Freezing one spin at a time: a lower bound for a seven-site cluster with 12 bonds in the Hubbard model

The seven sites have one orbital each, and the 12 bonds are 1–2–3–4–5–6, 1–4, 1–6, 1–7, 2–5, 2–6, 3–5 and 3–6. The Hamiltonian is H = −t Σ hᵢⱼ + U Σ nᵢ↑nᵢ↓, where hᵢⱼ = Σσ (c†ᵢσ cⱼσ + h.c.) hops along a bond. Here t = 1 and U = 2, so energies are in units of t.

We bound E₀, the lowest energy of this finite lattice model with six electrons, from below using only 7×7 matrices.

Bounds are rounded outwards (lower ones down, upper ones up), unless marked “about”. Gaps and percentages come from the printed numbers.

The one-electron levels are −3.762, −1, −0.355, 0.593, 1 (twice) and 2.524, so six free electrons close a shell below a gap of 0.948. Minimizing the one-body part and the interaction separately gives about −10.23. From above, the best determinant found gives −7.499 and a Lanczos vector of spin 0 over 1225 determinants gives E₀ ≤ −7.947, a correlation energy of 0.448.

Every multiplet has a state with three electrons of each spin. Write H = H↑ + H↓, where H↑ has the up spins' one-body terms and half of the interaction. The down electrons don't move in H↑ (a Falicov–Kimball model), so its minimum is found by freezing them on three sites, raising those by 1, and filling the lowest three levels. H↓ has the same minimum. There are 35 patterns, in 18 symmetry classes, and all were bounded in interval arithmetic in <0.01 s. These are the lowest eight and the highest two. A bond is cut if just one of its ends holds a frozen electron.

frozen on | equivalent patterns | bonds cut | moving electrons there | energy ≥
{2, 3, 5} | 2 | 6 | 0.71 | −4.2767
{2, 3, 7} | 4 | 7 | 0.66 | −4.2574
{3, 5, 7} | 1 | 7 | 0.79 | −4.2148
{1, 3, 5} | 1 | 10 | 0.75 | −4.1804
{2, 3, 6} | 2 | 6 | 0.85 | −4.1675
{1, 2, 3} | 4 | 8 | 0.76 | −4.1512
{2, 6, 7} | 1 | 7 | 0.81 | −4.1377
{1, 2, 6} | 1 | 6 | 0.97 | −3.9906
{2, 4, 6} | 1 | 9 | 0.96 | −3.7880
{1, 4, 7} | 1 | 4 | 1.41 | −3.5933

With {2, 3, 5} frozen, the filled levels are −3.253, −0.811 and −0.212, and the next is 0.792. Before rounding, the filled levels add up to the table's first energy, so E₀ ≥ 2×(−4.2767) = −8.5534. That closes 73% of the distance from −10.23 to the upper bound and leaves 135% of the correlation energy.

Nothing yet makes the frozen and the moving electrons share one density, as the two spins do at Sᶻ = 0 in any multiplet. Adding Σ wᵢ(nᵢ↑ − nᵢ↓) to H↑ and subtracting it from H↓ leaves H unchanged, and keeps the halves mirror images. A moving electron now pays wᵢ and a frozen one −wᵢ. The table gives mean densities per spin and site for the pattern above, each rounded on its own, and tuned values of w, with w₁ = 0.

equivalent sites | frozen | moving | trial state | w
1 | 0 | 0.50 | 0.49 | 0
2, 6 | 1/2 | 0.37 | 0.41 | −0.11
3, 5 | 1 | 0.24 | 0.34 | −0.13
4 | 0 | 0.78 | 0.56 | 0.13
7 | 0 | 0.50 | 0.46 | −0.08

lowest patterns now | bonds cut | filled levels' sum ≥ | Σw over the pattern | energy ≥
{2, 3, 4} | 7 | −4.1370 | −0.11 | −4.0270
{2, 3, 7} | 7 | −4.3451 | −0.32 | −4.0251
{1, 3, 4} | 7 | −4.0244 | 0 | −4.0244
{1, 2, 4} | 7 | −4.0038 | 0.02 | −4.0238
{1, 2, 3} | 8 | −4.2632 | −0.24 | −4.0232
{1, 3, 5} | 10 | −4.2815 | −0.26 | −4.0215

So E₀ ≥ 2×(−4.0270) = −8.0540, and the gap shrinks by 82%, to 24% of the correlation energy. For other U and electron numbers N the same steps give:

U | N | a lowest pattern at w = 0 | bonds cut | E₀ ≥ | with tuned w | E₀ ≤ (determinant)
−4 | 6 | {2, 4, 7} | 8 | −18.077 | −17.800 | −16.767
0.5 | 6 | {2, 3, 5} | 6 | −9.762 | −9.578 | −9.537
4 | 6 | {2, 3, 7} | 7 | −7.467 | −6.852 | −5.501
8 | 6 | {2, 3, 7} | 7 | −6.323 | −5.614 | −3.924
16 | 6 | {2, 3, 7} | 7 | −5.367 | −4.599 | −2.978
2 | 2 | {7} | 1 | −7.511 | −7.242 | −7.181
2 | 4 | {2, 4} | 7 | −9.001 | −8.563 | −8.166
2 | 8 | {2, 3, 5, 6} | 4 | −6.119 | −5.188 | −4.426
2 | 10 | {1, 2, 3, 4, 6} | 5 | −0.829 | −0.605 | −0.316
2 | 12 | {1, 2, 3, 4, 5, 6} | 1 | 5.017 | 5.221 | 5.309